Three proposed lower bounds for three attracting masses, 1, 7 and 7

In the 3D continuum (ħ = 1), three particles with masses 1, 7 and 7 have
H = p₁²/2 + p₂²/14 + p₃²/14 − 3/r₁₂ − 1/r₁₃ − 1/r₂₃.
E is the bottom of the spectrum at zero total momentum, with no exchange symmetry imposed.
Test these claims.
(a) Replace each −g/r by its tangent in r², −3g/(2d) + gr²/(2d³), with g/d³ = 0.3mᵢmⱼ. All six modes then have frequency √4.5, so E ≥ 3√4.5 − 1.5·(18.9^(1/3) + 2.1^(1/3) + 14.7^(1/3)).
(b) With reduced masses 7/8, 7/8 and 7/2, no pair can lie below its own ground state, so E ≥ −63/16 − 7/16 − 7/4.
(c) The local energy of exp(−21r₁₂/16 − 7r₁₃/16 − 7r₂₃/4) is at least its value for a large triangle, where the 1/r terms vanish and no cosine exceeds 1: E ≥ (−63/16 − 7/16 − 7/4 − 147/64 − 21/16 − 7/16)/4.

Final and intermediate bounds are rounded outwards (lower ones down, upper ones up) unless marked otherwise, with their coefficients rounded in the safe direction. The gap comes from the printed bounds.

1. A trial state. Any state's mean energy bounds E from above. Put r₁₂ = x + y, r₁₃ = x + z, r₂₃ = y + z, with volume r₁₂r₁₃r₂₃ dx dy dz. For the weight exp(−αx − βy − γz), let Π = αβγ. In units of 1/Π³, the overlap (the integral of 1) is 2(α + β + γ)(αβ + αγ + βγ) − 4Π, and the integral of 1/r₁₂ is 2α²β² + (α + β + γ)Π. By parts, ψ = e^(−F) has ⟨p²⟩ = ⟨∇²F⟩/2. Take ψ = exp(−3r₁₂/2 − r₁₃/2 − 5r₂₃/2).
ψ² has (α, β, γ) = (4, 8, 6), Π = 192 and overlap 2·18·104 − 4·192 = 2976. 1/r₁₂ gives 2·32² + 3456 = 5504, 1/r₁₃ gives 2·24² + 3456 = 4608 and 1/r₂₃ gives 2·48² + 3456 = 8064.
Then p₁² gives (3/2)·5504 + (1/2)·4608 = 10560, p₂² gives (3/2)·5504 + (5/2)·8064 = 28416 and p₃² gives (1/2)·4608 + (5/2)·8064 = 22464. The kinetic energy is (1/2)·10560 + (1/14)·28416 + (1/14)·22464 = 62400/7 and the net attraction is 3·5504 + 4608 + 8064 = 29184.
Multiplying the exponents by λ gives ⟨H⟩ ≤ 2.9954λ² − 9.8064λ. At λ ≈ 1.637, E ≤ −9.8064²/(4·2.9954) ≤ −8.026.

2. A bound that holds. Each of these momenta is conjugate to its pair's separation, and is squared using p₁ + p₂ + p₃ = 0:
k₁₂ = 5p₁/6 − p₂/6, k₁₂² = 5p₁²/6 + p₂²/6 − 5p₃²/36
k₁₃ = 2p₁/3 − p₃/3, k₁₃² = 2p₁²/3 − 2p₂²/9 + p₃²/3
k₂₃ = p₂/4 − 3p₃/4, k₂₃² = −3p₁²/16 + p₂²/4 + 3p₃²/4
The kinetic energy is at least 0.488k₁₂² + 0.17k₁₃² + 0.11k₂₃², term by term:
p₁²: (5/6)·0.488 + (2/3)·0.17 − (3/16)·0.11 ≤ 1/2
p₂²: (1/6)·0.488 − (2/9)·0.17 + (1/4)·0.11 ≤ 1/14
p₃²: −(5/36)·0.488 + (1/3)·0.17 + (3/4)·0.11 ≤ 1/14
As ak² − g/r ≥ −g²/(4a), E ≥ −(9/0.488 + 1/0.17 + 1/0.11)/4 ≥ −8.354.

3. The claims.
(a) comes to −3.227 (rounded down), and is false: the trial state lies at least 4.799 below it. −1/r is concave in r², so its tangents lie above it, and the number is an upper bound.
(b) comes to −6.125, and is false: the trial state lies at least 1.901 below it. At zero total momentum the pairs' kinetic energies add up to the total only with the weights (mᵢ + mⱼ)/15, which are 8/15, 8/15 and 14/15.
(c) comes to −2.543 (rounded down), and is false: the trial state lies at least 5.483 below it. Those exponents are half the cusp values, so −3/(2r₁₂) − 1/(2r₁₃) − 1/(2r₂₃) is left over and the local energy has no lower bound.

Result: −8.354 ≤ E ≤ −8.026. The gap is 4.1% of the trial state's total binding, 8.026.